A bulk donor with uniaxial chiral spin–orbit coupling, in a Zeeman field

In effective atomic units, H = ½p² + 0.4(σ_xp_x + σ_yp_y) + σ_zp_z − ½σ_z − 1/r, with Pauli matrices σ. Enclose E, the lowest level with J_z = L_z + σ_z/2 = −3/2, in the 3D continuum.

Bounds are rounded outwards (lower ones down, upper ones up). Gaps and percentages come from the printed numbers.

Without the attraction, H₀ has the lowest band ½p² − √((0.4p_x)² + (0.4p_y)² + (p_z − 0.5)²). At its minimum the spin lies along the field, and the energy is E₀ = −1²/2 − 0.5 = −1.

Absorbing the coupling into a matrix gauge field costs at most (0.16 + 0.16 + 1)/2, so the diamagnetic inequality gives E ≥ −0.5 − 0.66 − 0.5 = −1.66. Giving 0.165p² to the attraction puts its lowest level in this sector, n = 2, at −0.125/0.33. Then the band of H₀ − 0.165p² starts at −1²/1.34 − 0.5 = −167/134. Together, E ≥ −1.62506. From above, the trial function r e^(−λr) with nℓ, m, spin = 2p, −1, ↓ has ⟨H⟩ = 0.5λ² − 0.5λ + 0.5, and λ = 0.5 gives E ≤ 0.375.

To prove E ≥ ε, show that H − ε has no negative eigenvalue. For a share t of the kinetic energy, write H − ε = [t(p² + λ²)/2 − 1/r] + W. The bracket is diagonal in the Sturmians, which are Coulomb functions with the common exponent λ and ⟨1/r⟩ = 1, here times i^ℓ. Its entries are tλn − 1, with n = radial nodes + ℓ + 1, so only the first few are negative. If W ≥ 0, then W ≥ WP(PWP)⁻¹PW for any projector P (Aronszajn), and with P on a few Sturmians that leaves a finite matrix. For one function φ, with w = ⟨s, Wφ⟩ on each Sturmian s, the determinant changes sign, so that one negative eigenvalue is lifted, if ⟨φ, Wφ⟩ + Σw²/(tλn − 1) < 0. Sturmians left out of a table have w = 0.

Take t = 0.28, λ = 1.3 and ε = −1.44. Then the band of H₀ − 0.14p² starts at −1²/1.44 − 0.5 = −43/36. That is at least ε + tλ²/2 = −1.2034, so W ≥ 0. For the single Sturmian φ with nℓ, m, spin = 2p, −1, ↓,
  Wφ = [1.872/r + 0.595 + 0.4(σ_xp_x + σ_yp_y) + σ_zp_z − ½σ_z]φ.
The table has each operator's element between s and φ at λ = 1. By scaling, w is their sum with the weights 0.595/1.3 ≈ 0.45769, 0.4, 1 and −0.5/1.3 ≈ −0.38462, plus 1.872 for s = φ.
s (nℓ, m, spin) | overlap | σ_xp_x + σ_yp_y | σ_zp_z | σ_z | w | tλn − 1 | w²/(tλn − 1)
2p, −1, ↓ | 2 | 0 | 0 | −2 | 3.557 | −0.272 | −46.52
3p, −1, ↓ | −1 | 0 | 0 | 1 | −0.8423 | 0.092 | 7.712
3d, −1, ↓ | 0 | 0 | −1 | 0 | −1.000 | 0.092 | 10.87
3d, −2, ↑ | 0 | 2 | 0 | 0 | 0.8000 | 0.092 | 6.957
The last column and ⟨φ, Wφ⟩ = 3.557 add up to −17 < 0. That lifts the bracket's only negative entry, so E ≥ −1.44.

Now P takes all Sturmians with n ≤ N. The upper bound is Rayleigh–Ritz's in the same shells, with its own λ, and both are checked in interval arithmetic.
N | functions | λ | t | lower | upper | gap/binding | seconds, given λ
2 | 1 | 1.4 | 0.26 | −1.44 | 0.4 | 30 | 0.009
3 | 4 | 1.3 | 0.21 | −1.32 | −0.57 | 12 | 0.009
4 | 9 | 1.3 | 0.17 | −1.25 | −0.74 | 8.3 | 0.009
6 | 25 | 1.3 | 0.13 | −1.19 | −0.92 | 4.4 | 0.01
8 | 49 | 1 | 0.13 | −1.140 | −1.000 | 2.3 | 0.01
11 | 100 | 1.2 | 0.08 | −1.102 | −1.040 | 1.0 | 0.02
15 | 196 | 1 | 0.074 | −1.080 | −1.0564 | 0.38 | 0.05
21 | 400 | 1 | 0.061 | −1.0632 | −1.06092 | 0.037 | 0.2
26 | 625 | 1 | 0.059 | −1.06151 | −1.06133 | 0.0029 | 0.5
The binding energy obeys 0.06133 ≤ E₀ − E ≤ 0.06151, and relative gaps use its lower end. The earlier lower bounds fall short of the best upper one by 976% (diamagnetic inequality), 919% (shared kinetic energy) and 617% (one-function projection).

Perturbation theory from −1/8 adds 0.5 at first order, and −0.82 (ℓ = 2) at second order. Its total, −0.445, is above the best upper bound by 1000% of the binding energy.

Keeping only the lowest angular momenta, at N = 15 and the same λ, with t searched afresh:
max ℓ | its weight in ψ at N = 26 (uncertified) | lower | upper
1 | 2.1e-4 | −1.45 | 0.4
2 | 0.0087 | −1.33 | −0.57
3 | 0.0317 | −1.26 | −0.75
4 | 0.0642 | −1.22 | −0.86
5 | 0.0953 | −1.18 | −0.93

The best Ritz function's moments (uncertified), with the first trial's in brackets, are ⟨1/r⟩ ≈ 0.124 (0.250), ⟨r⟩ ≈ 9.42 (5.00), ⟨σ_xp_x + σ_yp_y⟩ ≈ −0.0327 (0), ⟨σ_zp_z⟩ ≈ −0.990 (0) and ⟨σ_z⟩ ≈ 0.995 (−1.00).

Other levels, bounded the same way:
sector | level | lower | upper | level − E ≥ | ≤
J_z = 1/2 | 1 | −1.531412 | −1.531410 | −0.470082 | −0.469900
J_z = −1/2 | 1 | −1.139565 | −1.139561 | −0.078235 | −0.078051
J_z = 3/2 | 1 | −1.136446 | −1.136444 | −0.075116 | −0.074934

Varying the Zeeman field:
Zeeman field | E₀ | binding at least | at most
0 | −0.5 | 0.143569 | 0.143571
0.25 | −0.75 | 0.0624 | 0.0642
0.5 | −1 | 0.06133 | 0.06151